Casimir bounds for spins 5/2 on a truncated tetrahedron with capped hexagons

All 16 sites have spin s = 5/2. H = Σ J Sᵢ·Sⱼ over 42 bonds:
J = 3 on the path 12–13–…–16, 1–5, 1–6, 1–13, 2–10, 2–12, 2–13, 3–4, 3–5, 3–10, 4–5, 4–10, 5–6, 5–7, 5–8, 6–13, 7–8, 7–15, 8–15, 9–10, 9–11, 9–15, 10–11, 10–12, 11–15, 13–16, 14–16
J = 1 on 1–2, 1–3, 2–3, 4–8, 4–9, 6–7, 6–14, 7–14, 8–9, 11–12, 11–16, 12–16
Bound E₀, the lowest of its 2.8×10¹² energies, by splitting H into solvable pieces.

Bounds are rounded outwards (lower ones down, upper ones up). Gaps, the slack and its shares come from the printed numbers.

If H is a sum of pieces, E₀ is at least the sum of their lowest eigenvalues. S(A) sums the spins on the sites A, so S(A)² = Σ s(s+1) + 2Σ Sᵢ·Sⱼ. Two such spins of sizes a and b, coupled to c (written a ⊗ b → c), have S(A)·S(B) = [c(c+1) − a(a+1) − b(b+1)]/2. Images are under the 24 symmetries generated by (2 3)(4 12)(5 13)(7 14)(8 16)(9 11), (1 2)(5 10)(6 12)(7 11)(8 9)(14 16) and (1 4 7)(2 9 14)(3 8 6)(10 15 13)(11 16 12).

Minimizing each bond, E₀ ≥ −12×(5/2)×(5/2 + 1) − 30×3×(5/2)×(5/2 + 1) = −892.5. That would need S₅·S(1,3,4,6,7,8) = −6×8.75 = −52.5, below its minimum −40.

A star is a site with some of its neighbours. A linear program shares the couplings among stars:
  1.5 S₅·S(1,3,4,6,7,8) ≥ −1.5×(5/2)×(15 + 1) = −60 [4 images]
  0.5 S₁·S(2,3,5,6,13) ≥ −0.5×(5/2)×(25/2 + 1) = −16.875 [12 images]
  S₁·S(5,6,13) ≥ −(5/2)×(15/2 + 1) = −21.25 [12 images]
Pairs in several pieces get their full J: 2×0.5 = 1 on 1–2; 1.5 + 1 + 0.5 = 3 on 1–5; 2×1 + 2×0.5 = 3 on 1–6 (and pairs equivalent by symmetry). So E₀ ≥ −4×60 − 12×16.875 − 12×21.25 = −697.5. No weights do better: ⟨Sᵢ·Sⱼ⟩ = −6.25 on 1–2; −20/3 on 1–5; −95/12 on 1–6 (and images) obeys all such inequalities at this energy. But it makes S(1,5,6)² = 26.25 + 2×(−2×20/3 − 95/12) = −16.25, below its minimum 0.75.

Adding triangles:
  0.5 S₅·S(1,3,4,6,7,8) ≥ −0.5×(5/2)×(15 + 1) = −20 [4 images]
  0.5 S(1,2,13)² ≥ 0.5×(1/2)×(3/2) = 0.375 [12 images]
  0.75 S(1,5,6)² ≥ 0.75×(1/2)×(3/2) = 0.5625 [12 images]
Pairs in several pieces get their full J: 1.5 + 1 + 0.5 = 3 on 1–5; 2×1.5 = 3 on 1–6 (and pairs equivalent by symmetry). Subtract the squares' s(s+1) terms, 45×8.75 = 393.75. So E₀ ≥ −4×20 + 12×0.375 + 12×0.5625 − 393.75 = −462.5. Bicliques such as S(1,2)·S(3,13) gain nothing.

S(A)², S(B)² and S(A)·S(B) commute, so mixed pieces are solvable too, bonded or not:
  3 S₅·S(1,3,4,6,7,8) + 0.42 S(1,3,4,6,7,8)² is least at 5/2 ⊗ 8 → 11/2: 3×(−22.5) + 0.42×72 = −37.26 [4 images]
  −0.28 S(1,2,3)·S(4,8,9) + 0.12 S(1,2,3)² + 0.12 S(4,8,9)² is least at 15/2 ⊗ 15/2 → 15: −0.28×56.25 + 0.12×63.75 + 0.12×63.75 = −0.45 [6 images]
  −0.2 S(1,6)·S(2,7,8,12) + 0.2 S(1,6)² + 0.035 S(2,7,8,12)² is least at 5 ⊗ 10 → 15: −0.2×50 + 0.2×30 + 0.035×110 = −0.15 [12 images]
  −0.16 S(1,6)·S(2,12) + 0.065 S(1,6)² + 0.065 S(2,12)² is least at 5 ⊗ 5 → 10: −0.16×25 + 0.065×30 + 0.065×30 = −0.1 [12 images]
Pairs in several pieces get their full J: 0.84 + 3×0.24 − 0.16 − 2×0.2 = 1 on 1–2; 0.84 − 0.16 − 2×0.2 − 0.28 = 0 on 1–4, 1–8; 2×0.84 + 2×0.4 + 4×0.13 + 4×0.07 − 0.28 = 3 on 1–6; 4×0.07 − 0.28 = 0 on 1–9 (and pairs equivalent by symmetry). Subtract the squares' s(s+1) terms, 24×8.75 = 210. So E₀ ≥ −4×37.26 − 6×0.45 − 12×0.15 − 12×0.1 − 210 = −364.74.

Any state's mean energy bounds E₀ from above. A collinear state with 5, 10, 13, 15 down frustrates 18 bonds and gives −24×18.75 + 12×6.25 + 6×18.75 = −262.5. In a coupled state Sᵢ acts as gᵢS(A) (projection theorem), with g = 1 at first. Joining A to B adds the energy K times the product S(A)·S(B), where K = Σ J gᵢgⱼ over the bonds between them:
  Align S(1,12) to 5: g = 1/2.
  Align S(2,6) to 5: g = 1/2.
  Align S(5,10,13) to 15/2: g = 1/3.
  Align S(7,9,16) to 15/2: g = 1/3.
  Align S(8,11,14) to 15/2: g = 1/3.
  S₃ with S₄, 5/2 ⊗ 5/2 → 3: product (12 − 8.75 − 8.75)/2 = −2.75, K = 3, energy −8.25; g scales by 1/2 and 1/2.
  S(7,9,16) with S(8,11,14), 15/2 ⊗ 15/2 → 9: product (90 − 63.75 − 63.75)/2 = −18.75, K = 3×3×(1/3)×(1/3) + 3×1×(1/3)×(1/3) = 4/3, energy −25; g scales by 1/2 and 1/2.
  S(1,12) with S(2,6), 5 ⊗ 5 → 7: product (56 − 30 − 30)/2 = −2, K = 1×(1/2)×(1/2) + 2×3×(1/2)×(1/2) = 1.75, energy −3.5; g scales by 1/2 and 1/2.
  S(7,8,9,11,14,16) with S₁₅, 9 ⊗ 5/2 → 13/2: product (48.75 − 90 − 8.75)/2 = −25, K = 6×3×(1/6) = 3, energy −75; g scales by (90 − 25)/48.75 = 4/3 and −1/3.
  S(3,4) with S(7,8,9,11,14,15,16), 3 ⊗ 13/2 → 19/2: product (99.75 − 12 − 48.75)/2 = 19.5, K = 2×1×(2/9)×(1/2) = 2/9, energy 13/3; g scales by (12 + 19.5)/99.75 = 6/19 and 13/19.
  S(1,2,6,12) with S(3,4,7,8,9,11,14,15,16), 7 ⊗ 19/2 → 33/2: product (288.75 − 56 − 99.75)/2 = 66.5, K = 2×1×(3/19)×(1/4) + 4×1×(26/171)×(1/4) = 79/342, energy 553/36; g scales by (56 + 66.5)/288.75 = 14/33 and 19/33.
  S(1,2,3,4,6,7,8,9,11,12,14,15,16) with S(5,10,13), 33/2 ⊗ 15/2 → 9: product (90 − 288.75 − 63.75)/2 = −131.25, K = 8×3×(7/66)×(1/3) + 4×3×(1/11)×(1/3) + 6×3×(26/297)×(1/3) = 172/99, energy −7525/33.
So E₀ ≤ −8.25 − 25 − 3.5 − 75 + 13/3 + 553/36 − 7525/33 < −320.08, with S = 9.

method | certified E₀ | relative gap to −335.05
42 bonds | ≥ −892.50 | 166%
+ 540 stars | ≥ −697.50 | 108%
+ 28 triangles | ≥ −462.50 | 38%
+ 42 bicliques | ≥ −462.50 | 38%
34 pieces as above | ≥ −364.74 | 8.9%
best mixed pieces found on pairs, ≤ 6 connected sites, stars or bicliques (0.3 s) | ≥ −360.52 | 7.6%
SDP, ⟨O†O⟩ ≥ 0 for O linear in the spins (9 moments, <0.1 s) | ≥ −420.01 | 25%
SDP, O quadratic (357 moments, 0.7 s) | ≥ −344.23 | 2.7%
collinear | ≤ −262.50 | 22%
coupled | ≤ −320.08 | 4.5%
matrix-product state (80 multiplets kept, S = 9, 17 s) | ≤ −335.05 | 0

Uncertified ⟨Sᵢ·Sⱼ⟩, averaged over images, in the matrix-product state (coupled state in brackets): 0.74 (1.08) on 1–2, −4.31 (−4.21) on 1–5, −1.86 (−1.67) on 1–6. The last split's slack, −335.05 + 364.74 = 29.69, divides among its pieces by how far their means in that state (from unrounded correlations) exceed their minima:
piece | mean | minimum | share with images
−0.28 S(1,2,3)·S(4,8,9) + 0.12 S(1,2,3)² + 0.12 S(4,8,9)² | 1.64 | −0.45 | 42%
−0.2 S(1,6)·S(2,7,8,12) + 0.2 S(1,6)² + 0.035 S(2,7,8,12)² | 0.54 | −0.15 | 28%
3 S₅·S(1,3,4,6,7,8) + 0.42 S(1,3,4,6,7,8)² | −36.14 | −37.26 | 15%
−0.16 S(1,6)·S(2,12) + 0.065 S(1,6)² + 0.065 S(2,12)² | 0.26 | −0.1 | 15%